Ground-state conditions on ⟨XX + YY⟩ for the spin-1/2 XY model in a field on the sodalite net, h = 1.5

Spins 1/2 with Pauli matrices X, Y, Z sit on the infinite sodalite net (the edges of packed truncated octahedra). Its 3D cell has six sites (A1 to A6), and A5(0,0,−1) is A5 shifted by (0,0,−1) cells. Each cell's twelve bonds are equivalent, with J = 1: A1–A2, A1–A3, A1–A4, A1–A5(0,0,−1), A2–A3(−1,0,0), A2–A5, A2–A6, A3–A4(0,−1,0), A3–A6(0,−1,−1), A4–A5(1,1,0), A4–A6, A5–A6(0,−1,0).
H = Σ J (XᵢXⱼ + YᵢYⱼ) − h Σ Zᵢ counts each bond once, with h = 1.5. Bound t, the mean of ⟨XX + YY⟩ over the bonds, from both sides, for every periodic state that has the least energy per site, e.

Bounds and ranges are rounded outwards (lower ends down, upper ends up), and a tiny safety margin can shift even round values. Widths and percentages come from the printed numbers.

Let t be the mean of ⟨XX + YY⟩ over the bonds and m that of ⟨Z⟩ over the sites. Then e = 2t − 1.5 m. Averaged over spin rotations about z, a bond has ⟨XX⟩ = ⟨YY⟩ = t/2. A ground state is stationary, ⟨[H, O]⟩ = 0 for any local O. It is also stable, ⟨P†[H, P]⟩ ≥ 0, as no local operator P can lower its energy (Bratteli–Kishimoto–Robinson). Both conditions are linear in the state, so they survive averaging over symmetries.

Call A1 site 0 and its neighbours A2, A3, A4, A5(0,0,−1) sites 1 to 4. Then
  [H, X₀]/2i = −1.5 Y₀ − Z₀Y₁ − Z₀Y₂ − Z₀Y₃ − Z₀Y₄
  [H, Y₀]/2i = 1.5 X₀ + Z₀X₁ + Z₀X₂ + Z₀X₃ + Z₀X₄
For P = aX₀ + ibY₀, stability reads a²(1.5 m − 2t) + 2ab(−1.5) + b²(1.5 m − 2t) ≥ 0 for all real a and b. In particular a = ±b gives 3m − 4t − 3 ≥ 0 and 3m − 4t + 3 ≥ 0.

Any state bounds e from above. These repeat a unit along the given cell vectors, perhaps with commuting or disjoint gates on top, so that interval arithmetic can evaluate them on the infinite lattice.
optimized unit | repeated by | e ≤
twelve unentangled spins | (1,1,0) (1,0,1) (0,1,1) | −2.2812
twelve spins with 24 commuting gates exp(−iθSᶻSᶻ), one a bond, in local axes | (1,1,0) (1,0,1) (0,1,1) | −2.3977
one 14-site and one 10-site cluster | (2,2,0) (1,0,1) (0,1,1) | −2.3628
one 12-site cluster joined by three 4-site gates | (1,1,0) (1,0,1) (0,1,1) | −2.4124

The matrix ⟨P†Q⟩ over any list of operators is positive semidefinite in every state. A ground state averaged over symmetries keeps its energy, so entries can be equated under translations and 48 point operations, and many vanish or coincide by spin symmetries and time reversal. Optimizing over the remaining entries, or moments, is a semidefinite program, whose dual certificate is verified in interval arithmetic. The list is centred on A1, with 1 included, and reach is the sum of an operator's sites' distances from the centre, in bonds. This positivity uses X, Y, Z to reach 3 (105); H's own bond strings to reach 3 (32); other Pauli strings on bonds to reach 3 (112); products of spins two steps apart to reach 2 (144). Stability uses X, Y, Z to reach 3 (105); bond strings to reach 1 (36). The equations come from those short products O of two listed operators whose commutator needs no new moment. Each row minimizes and maximizes t, and also e where no trial energy is assumed.
row | constraints | moments | equations | t | width, of the possible 4 | e | seconds for t
1 | positivity, and e at most the unentangled state's | 604 | 0 | −1.126 to −0.684 | 11% | ≥ −2.4786 | 2
2 | positivity, and e at most the best trial state's | 604 | 0 | −1.102 to −0.846 | 6.4% | ≥ −2.4786 | 2
3 | positivity and stationarity, with no trial state | 604 | 17 | −1.126 to 1.126 | 56% | −2.4779 to 2.4779 | 1
4 | row 3, and stability for P on one site | 604 | 17 | −1.126 to 0.001 | 28% | −2.4779 to −1.4999 | 1
5 | row 3, and stability for sums of one-site operators | 662 | 22 | −1.056 to −0.200 | 21% | −2.4779 to −1.4999 | 1
6 | row 5, with bond strings in those sums | 834 | 46 | −1.055 to −0.246 | 20% | −2.4779 to −1.4999 | 2
7 | row 6 without stationarity | 834 | 0 | −1.058 to −0.245 | 20% | −2.4786 to −1.4999 | 2
8 | row 6, and e at most the best trial state's | 834 | 46 | −1.055 to −0.890 | 4.1% | ≥ −2.4779 | 2
9 | row 8 with longer lists | 2135 | 99 | −1.027 to −0.906 | 3.0% | ≥ −2.4576 | 15

Row 9 takes X, Y, Z to reach 4 (207); H's own bond strings to reach 5 (88); three-spin products to reach 2 (162) for positivity and X, Y, Z to reach 4 (207) for stability. The trial energy alone (row 2) leaves a window of 0.256, stability and stationarity alone (row 6) leave 0.809, and together (row 8) they leave 0.165. With no wavefunction at all, the conditions prove e ≤ −1.4999, which is weaker than even the unentangled state.

The rows' certificates aren't printed. Row 9 gives the best lower bound on e, and a trial state the best upper one. So −2.4576 ≤ e ≤ −2.4124, which is 0.1312 to 0.1764 below the unentangled state's −2.2812. Diagonalizing 12 sites with periods (1,1,0) (1,0,1) (0,1,1) gives an uncertified −2.5102, which the lower bound rules out for the infinite lattice.
The result is −1.027 ≤ t ≤ −0.906, from row 9. The unentangled state has −0.859, which is ruled out, and the best trial state has −0.964. Row 8 also bounds other symmetry-averaged means:
mean | proved range
m | 0.209 to 0.421
XX on A1–A6 (2 steps apart) | 0.364 to 0.505
XX on A1–A5 (2 steps apart) | 0.339 to 0.465
XX on A1–A6(1,0,0) (3 steps apart) | −0.516 to −0.265
XX on A1–A5(1,0,0) (3 steps apart) | −0.490 to −0.284
XX on A1–A2(0,1,0) (4 steps apart) | 0.244 to 0.498

At other fields, row 6 needs no trial state to give:
h | t | e | width of e's range, relative to its lower end
0.5 | −1.125 to −0.279 | −2.2754 to −0.6897 | 70%
1 | −1.103 to −0.270 | −2.3504 to −1.0097 | 57%
2 | −0.977 to −0.194 | −2.6596 to −1.9999 | 25%
2.5 | −0.867 to −0.146 | −2.8984 to −2.4999 | 14%
3.5 | −0.494 to 0.001 | −3.5650 to −3.4999 | 1.8%